Casimir inequalities for the spin-(2, 3/2) Heisenberg cross-coupled ladder

Each cell n ∈ ℤ has spins aₙ and bₙ of lengths 2 and 3/2 (ħ = 1), and

H = Σₙ [2 (aₙ·aₙ₊₁ + bₙ·bₙ₊₁ + aₙ·bₙ₊₁ + bₙ·aₙ₊₁) + aₙ·bₙ].

Bound the ground-state energy per cell, e, in exact rationals by adding angular momenta.

Bounds are rounded outwards (lower ones down, upper ones up), but a fraction's decimal after ≈ is rounded to the nearest. The gap and percentages come from the printed bounds, and the one after “at most” is rounded up.

Averaged over n, let x = ⟨aₙ·aₙ₊₁⟩, y = ⟨bₙ·bₙ₊₁⟩, z = ⟨aₙ·bₙ⟩ and u = ⟨aₙ·bₙ₊₁ + bₙ·aₙ₊₁⟩/2, so that e = 2x + 2y + z + 4u. A block here is two groups of spins, with one coupling inside each and one between them. The pairs in a group of total length A add up to [A(A + 1) − Σs(s + 1)]/2, and groups of lengths A ≥ B have a scalar product in [−B(A + 1), AB]. A block's lowest level, averaged over its images under the lattice's symmetries, is a linear inequality on the means, and a linear program combines these.

Single bonds give x ≥ −6, y ≥ −15/4, z ≥ −9/2 and u ≥ −9/2, so e ≥ −12 − 15/2 − 9/2 − 18 = −42.

Blocks of three spins:
- a₂·(a₁ + a₃) ≥ −2×(4 + 1), so x ≥ −5 (the last optimum had −6).
- With a₁ + b₁ of length ½, 3/2, 5/2 or 7/2, 7 a₂·(a₁ + b₁) + 4 a₁·b₁ is at least −21/2 − 18 = −57/2, −63/2 − 12 = −87/2, −49 − 2 = −51 or −63 + 12 = −51, so 7x + 4z + 7u ≥ −51 (was −183/2).
- With a₂ + b₂ of length ½, 3/2, 5/2 or 7/2, 7 b₁·(a₂ + b₂) + 3 a₂·b₂ is at least −35/4 − 27/2 = −89/4, −105/4 − 9 = −141/4, −147/4 − 3/2 = −153/4 or −189/4 + 9 = −153/4, so 7y + 3z + 7u ≥ −153/4 (was −285/4).
- b₂·(a₁ + a₃) ≥ −3/2×(4 + 1), so u ≥ −15/4 (was −9/2).
Then e = (7/4)x + (1/28)(7x + 4z + 7u) + (2/7)(7y + 3z + 7u) + (7/4)u ≥ −35/4 − 51/28 − 153/14 − 105/16 = −449/16 = −28.0625. An optimal point is x = −5, y = −45/16, z = 41/16, u = −15/4.

Blocks of four spins:
- With a₁ + a₂ + b₂ of length ½, 3/2, 5/2, 7/2, 9/2 or 11/2, 5 b₁·(a₁ + a₂ + b₂) + 3 (a₁·a₂ + a₁·b₂ + a₂·b₂) is at least −115/4, −147/4, −147/4, −135/4, −111/4 or −75/4, so 3x + 5y + 8z + 8u ≥ −147/4 (was −617/16).
- a₂·(a₁ + b₁ + a₃) ≥ −2×(11/2 + 1), so 2x + u ≥ −13 (was −55/4).
- b₂·(a₁ + b₁ + a₃) ≥ −3/2×(11/2 + 1), so y + 2u ≥ −39/4 (was −165/16).
- b₂·(b₁ + a₃ + b₃) ≥ −3/2×(5 + 1), so 2y + u ≥ −9 (was −75/8).
Then e = (1/8)(3x + 5y + 8z + 8u) + (13/16)(2x + u) + (y + 2u) + (3/16)(2y + u) ≥ −147/32 − 169/16 − 39/4 − 27/16 = −851/32 ≈ −26.5938. An optimal point is x = −19/4, y = −11/4, z = 77/32, u = −7/2.

Blocks of five spins:
- With a₂ + b₂ of length ½, 3/2, 5/2 or 7/2, 7 (a₂ + b₂)·(a₁ + b₁ + a₃) + 13 a₂·b₂ is at least −91/4 − 117/2 = −325/4, −273/4 − 39 = −429/4, −455/4 − 13/2 = −481/4 or −637/4 + 39 = −481/4, so 14x + 7y + 13z + 21u ≥ −481/4 (was −4095/32).
- a₂·(a₁ + b₁ + a₃ + b₃) ≥ −2×(7 + 1), so x + u ≥ −8 (was −33/4).
- b₂·(a₁ + b₁ + a₃ + b₃) ≥ −3/2×(7 + 1), so y + u ≥ −6 (was −25/4).
Then e = (1/13)(14x + 7y + 13z + 21u) + (12/13)(x + u) + (19/13)(y + u) ≥ −37/4 − 96/13 − 114/13 = −1321/52 ≈ −25.4038. An optimal point is x = −17/4, y = −9/4, z = 135/52, u = −15/4.

Blocks of six spins:
- With a₂ + b₂ of length ½, 3/2, 5/2 or 7/2, 7 (a₂ + b₂)·(a₁ + b₁ + a₃ + b₃) + 16 a₂·b₂ is at least −28 − 72 = −100, −84 − 48 = −132, −140 − 8 = −148 or −196 + 48 = −148, so 7x + 7y + 8z + 14u ≥ −74 (was −1004/13).
Then e = (1/8)(7x + 7y + 8z + 14u) + (9/8)(x + u) + (9/8)(y + u) ≥ −37/4 − 9 − 27/4 = −25. An optimal point is x = −17/4, y = −9/4, z = 3, u = −15/4.

All two-group blocks of up to six among seven consecutive spins (ordered a₁, b₁, a₂, …), with 10 unknowns, stay at −25.

From above, take products of blocks in which two groups at full length are coupled to their least total spin. The projection theorem gives the moments, and a bond between blocks has their product. Periods of 1, 2, 3 and 4 cells were searched.
- Single spins, repeated every two cells: point a₁, b₁ up and a₂, b₂ down. Then x = −4, y = −9/4, z = 3 and u = −3, so e ≤ −43/2 = −21.5.
- Pairs: nothing lower was found.
- Up to four spins: nothing lower was found.

Numerically, weighted clusters of 6 spins certify e ≥ −25.00001 (0.05 s for the best cluster tried), and a matrix-product state of bond dimension 32 certifies e ≤ −24.103 (1 s). The gap between the rational bounds −25 and −43/2 is 3.50, about 15% of |e| ≈ 24.103. By the numerical bounds, the rational lower bound's own error is at most 26% of that gap.

The matrix-product state has x = −4.425, y = −2.489, z = 3.000 and u = −3.319 (uncertified). Its excess over −25, which includes its own error, is the sum of each inequality's slack times its multiplier:

inequality | slack | multiplier | product
7x + 7y + 8z + 14u ≥ −74 | 3.136 | 1/8 | 0.392
x + u ≥ −8 | 0.256 | 9/8 | 0.288
y + u ≥ −6 | 0.192 | 9/8 | 0.216

These products, from the rounded means, add up to 0.896.

With coupling J on the x, y and u bonds, e = Jx + Jy + z + 2Ju. Other blocks then matter too:
- With a₂ + b₂ of length ½, 3/2, 5/2 or 7/2, 3 (a₁ + a₃)·(a₂ + b₂) + 10 a₂·b₂ is at least −15/2 − 45 = −105/2, −45/2 − 30 = −105/2, −75/2 − 5 = −85/2 or −105/2 + 30 = −45/2, so 3x + 5z + 3u ≥ −105/4.
- Of the 20 choices of length for a₁ + a₂ and b₁ + b₂, 3 (a₁ + a₂)·(b₁ + b₂) + 4 a₁·a₂ + 2 b₁·b₂ is least at (0, 0), (1, 1), (2, 2), (2, 3) and (3, 3), the first giving 0 − 24 − 15/2 = −63/2, so 2x + y + 3z + 3u ≥ −63/4.

J | optimal x, y, z, u | e ≥
0 to 15/34 | 2/5, 9/4, −9/2, −33/20 | −9/2 − (13/20)J
15/34 to 1/2 | 0, 9/4, −33/8, −15/8 | −33/8 − (3/2)J
1/2 to 7/8 | −77/24, −23/24, 23/24, −15/4 | 23/24 − (35/3)J
7/8 to 4 | −17/4, −9/4, 3, −15/4 | 3 − 14J